An angle-dependent inverse-square term in two dimensions

(a) In polar coordinates in two dimensions, let K = −∇² − 2/r + V(θ)/r² with V = 3 + (1/20) cos 2θ + (1/2) cos 4θ (ħ²/2m = 1). Decide whether K is bounded below, and if so enclose its lowest energy E₀.
(b) As in (a), with V = 3 + (1/2) cos 2θ + (1/2) cos 4θ.
(c) As in (a), with V = 3 + 2 cos 2θ + (1/2) cos 4θ.

Bounds are rounded outwards (lower ones down, upper ones up). Gaps and percentages come from the rounded numbers as printed.

(a) Let Λ be the lowest level of the angular operator H = −d²/dθ² + V. The radial problem has Λ/r², so by Hardy's inequality K is bounded below if Λ > 0, and not if Λ < 0. The ground state of H has no node, so work among states even in θ. With c = cos θ ∈ [−1, 1], V = 4c⁴ − 39c²/10 + 69/20.

For real W(θ), integrating ‖ψ′ + Wψ‖² by parts gives H = A†A + U, with A = d/dθ + W and U = V + W′ − W². As A†A ≥ 0, Λ ≥ inf U, and a number lies under U if the difference can be written with no negative term. With W = ac³ sin θ, U = a²c⁸ − a²c⁶ + (4a + 4)c⁴ − (3a + 39/10)c² + 69/20, and inf U is largest near a = −0.642. For W = −(c³/2) sin θ,
  W′ = 3c²/2 − 2c⁴ and W² = c⁶/4 − c⁸/4
  U = c⁸/4 − c⁶/4 + 2c⁴ − 12c²/5 + 69/20
  U − 27/10 = c⁸/4 − c⁶/4 + 2c⁴ − 12c²/5 + 3/4 = (1/4)c⁴(c² − 1/2)² + (48/25)(c² − 5/8)² + 7c⁴/400 ≥ 0
so Λ ≥ 27/10 = 2.7.

Take ψ = 1 − c²/10, so that ψ′ = (c/5) sin θ. Averaging over the normalized measure, ⟨cⁿ⁺²⟩/⟨cⁿ⟩ = (n + 1)/(n + 2) and odd moments vanish, so ⟨c²⟩ = 1/2, ⟨c⁴⟩ = 3/8, ⟨c⁶⟩ = 5/16 and ⟨c⁸⟩ = 35/128. Then
  norm = ⟨c⁴/100 − c²/5 + 1⟩ = 3/800 − 1/10 + 1 = 723/800
  kinetic = ⟨−c⁴/25 + c²/25⟩ = −3/200 + 1/50 = 1/200
  potential = ⟨c⁸/25 − 839c⁶/1000 + 9629c⁴/2000 − 459c²/100 + 69/20⟩ = 7/640 − 839/3200 + 28887/16000 − 459/200 + 69/20 = 43347/16000
and Λ ≤ (1/200 + 43347/16000)/(723/800) = 43427/14460 < 3.0033.

So K is bounded below. Its Friedrichs extension has E₀ = −4/(1 + 2√Λ)², which increases with Λ: E₀ ≥ −4/(1 + 2√(27/10))² = −4/(1 + 3√30/5)² > −0.2178 and E₀ ≤ −4/(1 + 2√(43427/14460))² < −0.2005.

So −0.2178 ≤ E₀ ≤ −0.2005, a gap of 8.6% of the binding energy. Numerically (uncertified) E₀ ≈ −0.20114. On the same scale the lower bound misses it by 8.3%, and the upper by 0.32%.

(b) With c = cos θ ∈ [−1, 1], V = 4c⁴ − 3c² + 3.

With W = (bc³ + ac) sin θ, U = b²c⁸ + (2ab − b²)c⁶ + (a² − 2ab + 4b + 4)c⁴ + (−a² + 2a − 3b − 3)c² + 3 − a, and inf U is largest near a = 0.0613 and b = −0.998. For W = (3c/50 − c³) sin θ,
  W′ = −4c⁴ + 78c²/25 − 3/50 and W² = −c⁸ + 28c⁶/25 − 309c⁴/2500 + 9c²/2500
  U = c⁸ − 28c⁶/25 + 309c⁴/2500 + 291c²/2500 + 147/50
  U − 587/200 = c²(c² − 7/10)²(c² + 7/25) + (16/625)(c² − 13/32)² + 31/40000 ≥ 0
so Λ ≥ 587/200 = 2.935.

Take ψ = 1 − c⁴/5, so that ψ′ = (4c³/5) sin θ. Averaging over the normalized measure, ⟨cⁿ⁺²⟩/⟨cⁿ⟩ = (n + 1)/(n + 2) and odd moments vanish, so ⟨c²⟩ = 1/2, ⟨c⁴⟩ = 3/8, ⟨c⁶⟩ = 5/16, ⟨c⁸⟩ = 35/128, ⟨c¹⁰⟩ = 63/256 and ⟨c¹²⟩ = 231/1024. Then
  norm = ⟨c⁸/25 − 2c⁴/5 + 1⟩ = 7/640 − 3/20 + 1 = 551/640
  kinetic = ⟨−16c⁸/25 + 16c⁶/25⟩ = −7/40 + 1/5 = 1/40
  potential = ⟨4c¹²/25 − 3c¹⁰/25 − 37c⁸/25 + 6c⁶/5 + 14c⁴/5 − 3c² + 3⟩ = 231/6400 − 189/6400 − 259/640 + 3/8 + 21/20 − 3/2 + 3 = 4043/1600
and Λ ≤ (1/40 + 4043/1600)/(551/640) = 8166/2755 < 2.964066.

So K is bounded below. Its Friedrichs extension has E₀ = −4/(1 + 2√Λ)², which increases with Λ: E₀ ≥ −4/(1 + 2√(587/200))² > −0.204158 and E₀ ≤ −4/(1 + 2√(8166/2755))² < −0.202605.

So −0.204158 ≤ E₀ ≤ −0.202605, a gap of 0.77% of the binding energy. Numerically (uncertified) E₀ ≈ −0.2026138. On the same scale the lower bound misses it by 0.76%, and the upper by 0.0043%.

(c) With c = cos θ ∈ [−1, 1], V = 4c⁴ + 3/2.

With W = (bc³ + ac) sin θ, U = b²c⁸ + (2ab − b²)c⁶ + (a² − 2ab + 4b + 4)c⁴ + (−a² + 2a − 3b)c² + 3/2 − a, and inf U is largest near a = −0.977 and b = −1.22. For W = (−32c³/25 − 24c/25) sin θ,
  W′ = −128c⁴/25 + 48c²/25 + 24/25 and W² = −1024c⁸/625 − 512c⁶/625 + 192c⁴/125 + 576c²/625
  U = 1024c⁸/625 + 512c⁶/625 − 332c⁴/125 + 624c²/625 + 123/50
  U − 123/50 = c²(c² − 1/2)²(1024c²/625 + 814/625) + (722/625)c²(c² − 29/38)² ≥ 0
so Λ ≥ 123/50 = 2.46.

Take ψ = 1 − 3c²/5, so that ψ′ = (6c/5) sin θ. Averaging over the normalized measure, ⟨cⁿ⁺²⟩/⟨cⁿ⟩ = (n + 1)/(n + 2) and odd moments vanish, so ⟨c²⟩ = 1/2, ⟨c⁴⟩ = 3/8, ⟨c⁶⟩ = 5/16 and ⟨c⁸⟩ = 35/128. Then
  norm = ⟨9c⁴/25 − 6c²/5 + 1⟩ = 27/200 − 3/5 + 1 = 107/200
  kinetic = ⟨−36c⁴/25 + 36c²/25⟩ = −27/50 + 18/25 = 9/50
  potential = ⟨36c⁸/25 − 24c⁶/5 + 227c⁴/50 − 9c²/5 + 3/2⟩ = 63/160 − 3/2 + 681/400 − 9/10 + 3/2 = 957/800
and Λ ≤ (9/50 + 957/800)/(107/200) = 1101/428 < 2.57243.

So K is bounded below. Its Friedrichs extension has E₀ = −4/(1 + 2√Λ)², which increases with Λ: E₀ ≥ −4/(1 + 2√(123/50))² = −4/(1 + √246/5)² > −0.23374 and E₀ ≤ −4/(1 + 2√(1101/428))² < −0.22592.

So −0.23374 ≤ E₀ ≤ −0.22592, a gap of 3.5% of the binding energy. Numerically (uncertified) E₀ ≈ −0.225942. On the same scale the lower bound misses it by 3.5%, and the upper by 0.0097%.